An exciton moving across a magnetic field

An electron and a hole with mass ratio m_h/m_e = 1 have pseudomomentum K = 1 across a field B = 2, which puts their guiding centres K/B = 0.5 apart. In units with reduced mass and Coulomb coupling 1, their relative motion has H = ½p² + ½(x − 0.5)² + ½y² − 1/r. Enclose E, the lowest level with odd parity under y → −y and even parity under z → −z, in the 3D continuum.

Bounds, including intermediate ones, are rounded outwards (lower ones down, upper ones up), and each ε up to which W ≥ 0 is proved is rounded down. Gaps and percentages come from the printed numbers.

Expanded, H = H₀ − 1/r with H₀ = ½p² + ½ρ² − ½x + 0.125, where ρ² = x² + y². Its normal modes have Ω = 1 along x; Ω = 1 along y, with one quantum of 1 for the odd parity, and motion along z is free. So its spectrum in the sector starts at E₀ = 2.

Dropping the harmonic terms leaves the Coulomb level n = 2, so E ≥ −1/8. Giving 0.16p² to the attraction puts its level n = 2 at −0.125/0.32. Then H₀ − 0.16p² starts at 2·√0.68 ≥ 1.6492. Together, E ≥ 1.2585. From above, the trial function r e^(−λr) with nℓ, abs(m) = 2p, 1 has ⟨H⟩ = 0.5λ² − 0.5λ + 0.125 + 3/λ², and λ = 1.7 gives E ≤ 1.7581.

To prove E ≥ ε, show that H − ε has no negative eigenvalue. For a share t of the kinetic energy, write H − ε = [t(p² + λ²)/2 − 1/r] + W. The bracket is diagonal in the Sturmians, which are Coulomb functions with the common exponent λ and ⟨1/r⟩ = 1. Its entries are tλn − 1, with n = radial nodes + ℓ + 1, so only the first few are negative. If W ≥ 0, then W ≥ WP(PWP)⁻¹PW for any projector P (Aronszajn), and with P on a few Sturmians that leaves a finite matrix. For one function φ, with w = ⟨s, Wφ⟩ on each Sturmian s, the determinant changes sign, so that one negative eigenvalue is lifted, if ⟨φ, Wφ⟩ + Σw²/(tλn − 1) < 0. Sturmians left out of a table have w = 0.

Take t = 0.212, λ = 2 and ε = 1.342. Then H₀ − 0.106p² starts at 2·√0.788 ≥ 1.7753. That is at least ε + tλ²/2 = 1.766, so W ≥ 0. For the single Sturmian φ with nℓ, abs(m) = 2p, 1,
  Wφ = [3.152/r − 3.217 + ½ρ² − ½x]φ.
The table has each operator's element between s and φ at λ = 1. By scaling, w is their sum with the weights −3.217/2 = −1.6085, 0.5/2³ = 0.0625 and −0.5/2² = −0.125, plus 3.152 for s = φ.
s (nℓ, abs(m)) | overlap | ρ² | x | w | tλn − 1 | w²/(tλn − 1)
2p, 1 | 2 | 12 | 0 | 0.6850 | −0.152 | −3.087
3p, 1 | −1 | −18 | 0 | 0.4835 | 0.272 | 0.8595
3d, 2 | 0 | 0 | −3 | 0.3750 | 0.272 | 0.5170
4p, 1 | 0 | 18√10/5 | 0 | 0.7115 | 0.696 | 0.7273
4d, 2 | 0 | 0 | √6/2 | −0.1531 | 0.696 | 0.03368
4f, 1 | 0 | −8√15/5 | 0 | −0.3873 | 0.696 | 0.2155
5p, 1 | 0 | −6√5/5 | 0 | −0.1677 | 1.12 | 0.02511
5f, 1 | 0 | 2√30/5 | 0 | 0.1369 | 1.12 | 0.01673
The last column and ⟨φ, Wφ⟩ = 0.6850 add up to −0.0072 < 0. That lifts the bracket's only negative entry, so E ≥ 1.342.

Now P takes all Sturmians with n ≤ N. The upper bound is Rayleigh–Ritz's in the same shells, with its own λ, and both are checked in interval arithmetic.
N | functions | λ | t | lower | upper | gap/binding | seconds, given λ
2 | 1 | 1.9 | 0.23 | 1.339 | 1.76 | 0.73 | 0.03
3 | 3 | 2.6 | 0.143 | 1.366 | 1.58 | 0.37 | 0.04
4 | 7 | 2 | 0.2 | 1.388 | 1.485 | 0.17 | 0.02
6 | 22 | 3 | 0.106 | 1.413 | 1.438 | 0.044 | 0.04
8 | 50 | 3 | 0.104 | 1.4234 | 1.4293 | 0.010 | 0.08
11 | 125 | 3 | 0.103 | 1.42651 | 1.42725 | 0.0013 | 0.2
15 | 308 | 3 | 0.103 | 1.426925 | 1.426981 | 9.8e-5 | 1
18 | 525 | 3 | 0.103 | 1.4269566 | 1.4269654 | 1.5e-5 | 2
λ and t are only roughly tuned in each row, so a row can do worse than an earlier bound. The binding energy obeys 0.5730346 ≤ E₀ − E ≤ 0.5730434, and relative gaps use its lower end. The earlier lower bounds fall short of the best upper one by 271% (free atom), 29% (shared kinetic energy) and 15% (one-function projection).

Keeping only the lowest angular momenta, at N = 15 and the same λ, with t searched afresh:
max ℓ | its weight in ψ at N = 18 (uncertified) | lower | upper
1 | 0.8319 | 1.336 | 1.62
2 | 0.0709 | 1.383 | 1.515
3 | 0.0756 | 1.407 | 1.456
4 | 0.0082 | 1.416 | 1.444
5 | 0.0099 | 1.4219 | 1.4332

At N = 15 and λ = 3, a small t leaves more Sturmians with tλn < 1, and a large t makes W ≥ 0 fail sooner:
t | 1/(tλ) | W ≥ 0 is proved up to ε = | lower
0.01 | 33.3 | 1.9449 | none found
0.03 | 11.1 | 1.8347 | 1.42596
0.06 | 5.56 | 1.6690 | 1.42679
0.103 | 3.24 | 1.4307 | 1.426925
0.2 | 1.67 | 0.8888 | 0.888

The best Ritz function's moments (uncertified), with the first trial's in brackets, are ⟨1/r⟩ ≈ 0.696 (0.850), ⟨x²⟩ ≈ 0.612 (0.519), ⟨y²⟩ ≈ 1.34 (1.56), ⟨z²⟩ ≈ 1.39 (0.519) and ⟨x⟩ ≈ 0.398 (0).

Other levels, bounded the same way:
sector | level | lower | upper | level − E ≥ | ≤
even in y, even in z | 1 | 0.04264 | 0.04265 | −1.38433 | −1.38430
even in y, odd in z | 1 | 0.7129 | 0.7154 | −0.7141 | −0.7115
odd in y, odd in z | 1 | 1.754 | 1.765 | 0.327 | 0.339

Varying K/B, which leaves E₀ the same:
K/B | binding at least | at most
0.05 | 0.59932 | 0.59937
0.3 | 0.58979 | 0.58985
0.5 | 0.57303 | 0.57305
0.65 | 0.55583 | 0.55591